Smearing bounds for a quantum plasma of two species

Point charges Z fill space on a rigid background of charge density −3/(4πr_s³), with Coulomb forces, in Hartree units. We bound the ground-state energy per particle, ε, at r_s = 0.05, 0.2, 1 and 10.

Species | Fixed share | Z | Mass | Statistics
A | 0.8 | 1 | 1 | Fermi, one flavour
B | 0.2 | 4 | 5 | Fermi, four flavours

Bounds are rounded outwards (lower ones down, upper ones up) unless marked ≈ or "about", and each species' trial energy is rounded up. Gaps come from the printed numbers.

Following Lieb and Narnhofer, smear each charge over a radius R, with a share Q(y) of it within yR. By Newton's theorem that lowers the repulsion, and with the self-energies Z²α/R added the electrostatic energy is positive. Here α = (1 + ∫₀¹Q²/y² dy)/2. The background costs ZβR²/(2r_s³) more, with β = ∫₀¹y² dQ. The best R = r_s∛(Zα/β) bounds the potential energy by −cZ^(5/3)/r_s, where c = (3/2)∛(α²β).

(a) The density ∝ (1 + 3y)(1 − y⁴) has Q = (56/95)y³ + (126/95)y⁴ − (24/95)y⁷ − (63/95)y⁸, so Q²/y² = (3136/9025)y⁴ + (14112/9025)y⁵ + (15876/9025)y⁶ − (2688/9025)y⁸ − (13104/9025)y⁹ − (15876/9025)y¹⁰ + (576/9025)y¹² + (3024/9025)y¹³ + (3969/9025)y¹⁴. Then 2α = 1 + 3136/45125 + 2352/9025 + 2268/9025 − 896/27075 − 6552/45125 − 15876/99275 + 576/117325 + 216/9025 + 1323/45125 = 25192528/19358625, and β = 168/475 + 84/95 − 56/285 − 252/475 = 728/1425. So ∛(α/β) = 1.084 and c ≤ 0.9005.

(b) The density ∝ y²(1 + 3y²)(1 − y) has Q = (168/73)y⁵ − (140/73)y⁶ + (360/73)y⁷ − (315/73)y⁸, so Q²/y² = (28224/5329)y⁸ − (47040/5329)y⁹ + (140560/5329)y¹⁰ − (206640/5329)y¹¹ + (217800/5329)y¹² − (226800/5329)y¹³ + (99225/5329)y¹⁴. Then 2α = 1 + 3136/5329 − 4704/5329 + 140560/58619 − 17220/5329 + 217800/69277 − 16200/5329 + 6615/5329 = 927788/762047, and β = 120/73 − 105/73 + 280/73 − 252/73 = 43/73. So ∛(α/β) = 1.011 and c ≤ 0.9032.

(c) The density ∝ (1 + y³)(1 − y) has Q = (28/9)y³ − (7/3)y⁴ + (14/9)y⁶ − (4/3)y⁷, so Q²/y² = (784/81)y⁴ − (392/27)y⁵ + (49/9)y⁶ + (784/81)y⁷ − (140/9)y⁸ + (56/9)y⁹ + (196/81)y¹⁰ − (112/27)y¹¹ + (16/9)y¹². Then 2α = 1 + 784/405 − 196/81 + 7/9 + 98/81 − 140/81 + 28/45 + 196/891 − 28/81 + 16/117 = 81578/57915, and β = 28/15 − 14/9 + 7/6 − 28/27 = 119/270. So ∛(α/β) = 1.169 and c ≤ 0.9037.

The uniform ball has α = β = 3/5 and c = 9/10, the best of these. Here ⟨Z^(5/3)⟩ = 0.8 + 0.2 × 10.0794 = 2.81588, which one radius for all would raise to ∛(⟨Z²⟩²⟨Z⟩) = ∛(4² × 1.6) = 2.94723. Ideal Fermi seas bound the kinetic energy by (0.8 × 1.10495 + 0.2 × 0.0348038)/r_s² ≈ 0.890921/r_s². From above, fermions take the best of a Fermi sea, a polarized one and a polarized determinant of Gaussians on a bcc lattice. The species are either mixed but independent, or apart in neutral domains, and the table has each one's energy per particle.

r_s | 0.05 | 0.2 | 1 | 10
ε ≥, uniform balls of one radius | 303.31 | 9.01 | −1.762 | −0.2564
ε ≥, (a) | 305.65 | 9.59 | −1.645 | −0.2447
ε ≥, (b) | 305.50 | 9.55 | −1.653 | −0.2455
ε ≥, (c) | 305.47 | 9.54 | −1.654 | −0.2456
ε ≥, uniform balls with R ∝ ∛Z | 305.68 | 9.60 | −1.644 | −0.2446
A mixed | 432.82 (sea) | 25.34 (sea) | 0.647 (sea) | −0.0377 (crystal)
B mixed | −58.59 (crystal) | −25.24 (crystal) | −6.215 (crystal) | −0.6867 (crystal)
ε ≤, mixed | 334.54 | 15.23 | −0.725 | −0.1675
A apart | 690.06 (sea) | 40.97 (sea) | 1.177 (sea) | −0.0425 (crystal)
B apart | −60.68 (polarized) | −30.16 (crystal) | −7.688 (crystal) | −0.8605 (crystal)
ε ≤, apart | 539.92 | 26.75 | −0.596 | −0.2061
best gap/(0.9⟨Z^(5/3)⟩/r_s) | 57% | 44% | 36% | 15%

With each species in its own neutral domain, the kinetic bound becomes about 1.41425/r_s², so ε ≥ 515.01 and 22.68 at r_s = 0.05 and 0.2. That exceeds the upper bound, so there they don't separate in that way.